Casimir bounds for Mn₄Cr₄ as a pair of butterflies linked at the bodies

Sites 1, 2, 5, 6 are Mn²⁺ (s = 5/2); sites 3, 4, 7, 8 are Cr³⁺ (s = 3/2). H = Σ J Sᵢ·Sⱼ over 12 bonds (model values, cm⁻¹):
J = 8 on 1–3, 1–4, 2–3, 2–4, 5–7, 5–8, 6–7, 6–8
J = 3 on 1–2, 1–5, 2–6, 5–6
Bound E₀, the lowest of its 331,776 energies, by splitting H into solvable pieces.

Bounds are rounded outwards (lower ones down, upper ones up). Gaps, the slack and its shares come from the printed numbers.

If H is a sum of pieces, E₀ is at least the sum of their lowest eigenvalues. S(A) sums the spins on the sites A, so S(A)² = Σ s(s+1) + 2Σ Sᵢ·Sⱼ. Two such spins of sizes a and b, coupled to c (written a ⊗ b → c), have S(A)·S(B) = [c(c+1) − a(a+1) − b(b+1)]/2. Images are under the 16 symmetries generated by (7 8), (3 4), (1 2)(5 6) and (1 5)(2 6)(3 7)(4 8).

Minimizing each bond, E₀ ≥ −4×3×(5/2)×(5/2 + 1) − 8×8×(3/2)×(5/2 + 1) = −441. That would need S₁·S(2,3,4,5) = −2×8.75 − 2×5.25 = −28, below its minimum −22.5.

A star is a site with some of its neighbours. A linear program shares the couplings among stars:
  1.5 S₁·S(2,3,4,5) ≥ −1.5×(5/2)×(8 + 1) = −33.75; likewise S₂·S(1,3,4,6), S₅·S(1,6,7,8) and S₆·S(2,5,7,8)
  6.5 S₃·S(1,2) ≥ −6.5×(3/2)×(5 + 1) = −58.5; likewise S₄·S(1,2), S₇·S(5,6) and S₈·S(5,6)
Pairs in several pieces get their full J: 2×1.5 = 3 on 1–2, 1–5; 6.5 + 1.5 = 8 on 1–3 (and pairs equivalent by symmetry). So E₀ ≥ −4×33.75 − 4×58.5 = −369. No weights do better: ⟨Sᵢ·Sⱼ⟩ = −6.25 on 1–2, 5–6; −4.5 on 1–3, 1–4, 2–3, 2–4, 5–7, 5–8, 6–7, 6–8; −7.25 on 1–5, 2–6 obeys all such inequalities at this energy. But it makes S(1,2,3)² = 21.25 + 2×(−6.25 − 2×4.5) = −9.25, below its minimum 0.75.

Adding triangles:
  1.5 S₁·S(3,4,5) ≥ −1.5×(5/2)×(11/2 + 1) = −24.375; likewise S₂·S(3,4,6), S₅·S(1,7,8) and S₆·S(2,7,8)
  0.75 S(1,2,3)² ≥ 0.75×(1/2)×(3/2) = 0.5625; likewise S(1,2,4)², S(5,6,7)² and S(5,6,8)²
  5 S₃·S(1,2) ≥ −5×(3/2)×(5 + 1) = −45; likewise S₄·S(1,2), S₇·S(5,6) and S₈·S(5,6)
Pairs in several pieces get their full J: 2×1.5 = 3 on 1–2, 1–5; 5 + 2×1.5 = 8 on 1–3 (and pairs equivalent by symmetry). Subtract the squares' s(s+1) terms, 6×8.75 + 3×3.75 = 63.75. So E₀ ≥ −4×24.375 + 4×0.5625 − 4×45 − 63.75 = −339. Bicliques such as S(1,2)·S(3,4) gain nothing.

S(A)², S(B)² and S(A)·S(B) commute, so mixed pieces are solvable too, bonded or not:
  1.5 S₁·S(3,4,5) ≥ −1.5×(5/2)×(11/2 + 1) = −24.375; likewise S₂·S(3,4,6), S₅·S(1,7,8) and S₆·S(2,7,8)
  6.5 S₃·S(1,2) + 0.75 S(1,2)² is least at 3/2 ⊗ 5 → 7/2: 6.5×(−9) + 0.75×30 = −36 [4 images]
Pairs in several pieces get their full J: 2×1.5 = 3 on 1–2, 1–5; 6.5 + 1.5 = 8 on 1–3 (and pairs equivalent by symmetry). Subtract the squares' s(s+1) terms, 6×8.75 = 52.5. So E₀ ≥ −4×24.375 − 4×36 − 52.5 = −294.

Any state's mean energy bounds E₀ from above. A collinear state with 3, 4, 5, 6 down frustrates 1–2, 5–6 and gives −8×30 − 2×18.75 + 2×18.75 = −240. In a coupled state Sᵢ acts as gᵢS(A) (projection theorem), with g = 1 at first. Joining A to B adds the energy K times the product S(A)·S(B), where K = Σ J gᵢgⱼ over the bonds between them:
  Align S(1,2) to 5: g = 1/2, inner bonds 3×6.25 = 18.75.
  Align S(3,4) to 3: g = 1/2.
  Align S(5,6) to 5: g = 1/2, inner bonds 3×6.25 = 18.75.
  Align S(7,8) to 3: g = 1/2.
  S(5,6) with S(7,8), 5 ⊗ 3 → 2: product (6 − 30 − 12)/2 = −18, K = 4×8×(1/2)×(1/2) = 8, energy −144; g scales by (30 − 18)/6 = 2 and −1.
  S(1,2) with S(3,4), 5 ⊗ 3 → 2: product (6 − 30 − 12)/2 = −18, K = 4×8×(1/2)×(1/2) = 8, energy −144; g scales by (30 − 18)/6 = 2 and −1.
  S(1,2,3,4) with S(5,6,7,8), 2 ⊗ 2 → 0: product (0 − 6 − 6)/2 = −6, K = 2×3 = 6, energy −36.
So E₀ ≤ 2×18.75 − 2×144 − 36 = −286.5, with S = 0.

method | certified E₀ | relative gap to −289.19
12 bonds | ≥ −441.00 | 52%
+ 48 stars | ≥ −369.00 | 28%
+ 4 triangles | ≥ −339.00 | 17%
+ 3 bicliques | ≥ −339.00 | 17%
8 pieces as above | ≥ −294.00 | 1.7%
SDP, ⟨O†O⟩ ≥ 0 for O linear in the spins (7 moments, <0.1 s) | ≥ −366.61 | 27%
SDP, O quadratic (67 moments, <0.1 s) | ≥ −289.62 | 0.15%
collinear | ≤ −240.00 | 17%
coupled | ≤ −286.50 | 0.93%
matrix-product state (28 multiplets kept, S = 0, 0.6 s) | ≤ −289.19 | 0

Uncertified ⟨Sᵢ·Sⱼ⟩, averaged over images, in the matrix-product state (coupled state in brackets): 6.00 (6.25) on 1–2, −4.45 (−4.50) on 1–3, −6.77 (−6.00) on 1–5. The last split's slack, −289.19 + 294 = 4.81, divides among its pieces by how far their means in that state (from unrounded correlations) exceed their minima:
piece | mean | minimum | share with images
1.5 S₁·S(3,4,5) | −23.495 | −24.375 | 73%
6.5 S₃·S(1,2) + 0.75 S(1,2)² | −35.68 | −36 | 27%